Ground state of a quantum tree with four Dirichlet ends

The wires are AB, BE, DG, EF, AO, HO of length 1; AD, BC, EH, DO, HO of length 2. On each, the Hamiltonian is −d²/dx². At an end marked O, ψ = 0. At the vertices A to H, ψ is continuous and its outgoing slopes add up to zero. Bound the lowest level λ₁.

Bounds are rounded outwards (lower ones down, upper ones up), and the tabulated energies are rounded up. Gaps come from the printed bounds.

The total length is 16, and cutting BC, DG or EF would isolate a part from O, so rearrangement onto an interval with one free end gives λ₁ ≥ π²/1024 ≥ 0.00963.

The torsion function w solves −w″ = 1. Its vertex values, named after the vertices, obey Σ(own − neighbour's)/ℓ = Σℓ/2, summed over a vertex's wires, of lengths ℓ:

5A − 2B − D = 4
−2A + 5B − C − 2E = 4
−B + C = 2
−A + 4D − 2G = 5
−2B + 5E − 2F − H = 4
−2E + 2F = 1
−2D + 2G = 1
−E + 4H = 5

So (A, B, C, D, E, F, G, H) = (428, 676, 840, 460, 678, 719, 501, 272)/82.

wire | ℓ | w, with x from the first end | maximum | ∫w | ∫w²
AB | 1 | 214/41 + 289x/82 − x²/2 | 338/41 at B | 6.815 | 47.21
AD | 2 | 214/41 + 49x/41 − x²/2 | 5.934 at x = 49/41 | 11.496 | 66.15
BC | 2 | 338/41 + 2x − x²/2 | 420/41 at C | 19.154 | 184.16
BE | 1 | 338/41 + 43x/82 − x²/2 | 8.381 at x = 43/82 | 8.339 | 69.55
DG | 1 | 230/41 + x − x²/2 | 6.110 at G | 5.943 | 35.34
EF | 1 | 339/41 + x − x²/2 | 8.768 at F | 8.602 | 74.01
EH | 2 | 339/41 − 121x/82 − x²/2 | 339/41 at E | 12.252 | 79.19
AO | 1 | 214/41 − 387x/82 − x²/2 | 214/41 at A | 2.693 | 9.52
DO | 2 | 230/41 − 74x/41 − x²/2 | 230/41 at D | 6.276 | 24.99
HO | 1 | 136/41 − 231x/82 − x²/2 | 136/41 at H | 1.742 | 3.95
HO | 2 | 136/41 − 27x/41 − x²/2 | 136/41 at H | 3.984 | 9.81

For a positive function, the least value of −w″/w is a lower bound (Barta), so λ₁ ≥ 1/max w ≥ 0.09761. As a trial state, w gives λ₁ ≤ ∫w/∫w² ≈ 87.30/603.9, at most 0.1446.

A bound on λ₂ comes from the trace of the Green function. Between vertices it is the inverse R of the conductance matrix, and 82R has the lower triangle

A: 56
B: 44 99
C: 44 99 263
D: 28 22 22 96
E: 32 72 72 16 112
F: 32 72 72 16 112 194
G: 28 22 22 96 16 16 178
H: 8 18 18 4 28 28 4 48

Setting ψ = 0 at all vertices lowers no level, and reduces Σ1/λₙ by T = Σℓ(Rᵤᵤ + Rᵤᵥ + Rᵥᵥ)/3 = (199 + 360 + 922 + 283 + 370 + 418 + 376 + 56 + 192 + 48 + 96)/246 = 1660/123. It leaves the lowest levels π²/4 and π²/4. So 1/λ₁ ≤ T + 4/π², or λ₁ ≥ 0.07193, and 1/λ₂ ≤ T + 8/π² − 1/0.1446, or λ₂ ≥ 0.135. That fails to clear 0.1446.

Grounding one more vertex (ψ = 0 there) gives a lowest level of at most λ₂. The new torsion function peaks at 43/7 for A, 77/18 for B, 5.964 for C, 215/24 for D, 69/14 for E, 6.990 for F, 9.489 for G and 9 for H. With B grounded it has A = 14/9, C = 2, D = 34/9, E = 25/11, F = 61/22, G = 77/18, H = 20/11 and peaks at G, so Barta gives λ₂ ≥ 0.233.

The energy of w is 87.30/603.9 ≈ 0.14456, and its variance is 16/603.9 − 0.14456² ≈ 0.00560. Temple's bound is 0.14456 − 0.00560/(0.233 − 0.14456), so λ₁ ≥ 0.0812, no better than Barta's 0.09761. Each further step solves −v″ = w and replaces w by v. The table gives its energy and variance, and Temple's bound both with λ₂ ≥ 0.233 and with λ₂ ≥ 0.328, which an exact count of levels proves.

step | upper | variance | lower, with 0.233 | with 0.328 | smaller gap/upper | time so far
1 | 0.1446 | 0.00560 | 0.0812 | 0.1140 | 21% | <1 ms
2 | 0.13835 | 0.000179 | 0.13645 | 0.13740 | 0.69% | 2 ms
3 | 0.13775 | 2.2×10⁻⁵ | 0.13751 | 0.13763 | 0.087% | 4 ms
4 | 0.1376608 | 3.51×10⁻⁶ | 0.137623 | 0.137642 | 0.014% | 5 ms